Solvable potentials from below for a Hulthén potential with exponential terms

A particle in three dimensions has H = −∇² + V with V = −16/(e^r − 1) + 2e^(−r) (ħ²/2m = 1). E₀ < E₁ < … are its levels among s states. Bound the first levels from below, each by its own solvable potential, and enclose the spacing E₁ − E₀.

Bounds are rounded outwards (lower ones down, upper ones up). Percentages and bounds on E₁ − E₀ come from the rounded numbers as printed.

On u = rψ, with u(0) = 0, H acts as −u″ + Vu. Put z = 1 − e^(−r) ∈ (0, 1), so that z′ = 1 − z and V = −16/z + 18 − 2z.

By the min–max principle, V ≥ V₀ + C everywhere puts each level at least C above the matching level of V₀. The best V₀ can differ for each n.

Level n = 0. The Hulthén potential V₀ = −16/z has levels eₙ = −(16 + (n + 1)²)²/(2n + 2)² while (n + 1)² < 16, and a continuum from −16. Since
  V − V₀ − 16 = 2 − 2z = 2(1 − z) ≥ 0
min–max gives E₀ ≥ −289/4 + 16 = −225/4.

Level n = 1. With the same comparison to V₀ = −16/z, min–max gives E₁ ≥ −25 + 16 = −9.

Level n = 2. With the same comparison to V₀ = −16/z, min–max gives E₂ ≥ −625/36 + 16 = −49/36.

Upper bounds. The eigenvalues of H on any two-dimensional subspace, its Ritz values, lie above E₀ and E₁ in turn. Take φ = z e^(−3r) and the orthogonal χ = (z − 1/3)φ. Matrix elements are taken as (g, Hh) = ∫(g′h′ + Vgh). Averaging over the normalized φ², ⟨zⁿ⁺¹⟩/⟨zⁿ⟩ = (n + 3)/(n + 9), so ⟨1/z²⟩ = 28, ⟨1/z⟩ = 4, ⟨z⟩ = 1/3, ⟨z²⟩ = 2/15 and ⟨z³⟩ = 2/33. Then
  (φ, Hφ) = ⟨1/z² − 24/z + 34 − 2z⟩ = 28 − 96 + 34 − 2/3 = −104/3
  (φ, Hχ) = ⟨−1/(3z²) + 10/z − 121/3 + 116z/3 − 2z²⟩ = −28/3 + 40 − 121/3 + 116/9 − 4/15 = 133/45
  (χ, Hχ) = ⟨1/(9z²) − 4/z + 244/9 − 554z/9 + 133z²/3 − 2z³⟩ = 28/9 − 16 + 244/9 − 554/27 + 266/45 − 4/33 = −752/1485
  ‖χ‖² = ⟨1/9 − 2z/3 + z²⟩ = 1/9 − 2/9 + 2/15 = 1/45
The Ritz values solve (E + 104/3)(E + 752/33) = 17689/45, so E₀ ≤ −316/11 − √((196/33)² + 17689/45) < −49.42 and E₁ ≤ −316/11 + √((196/33)² + 17689/45) < −8.03.

So −56.25 ≤ E₀ ≤ −49.42 and −9.00 ≤ E₁ ≤ −8.03, which gives 40.42 ≤ E₁ − E₀ ≤ 48.22. Numerically (not certified) the levels are −54.584, −8.037 and −1.015, so the lower bounds −56.25, −9.00 and −1.37 miss by 3.6%, 2.1% and 0.76% of the first spacing.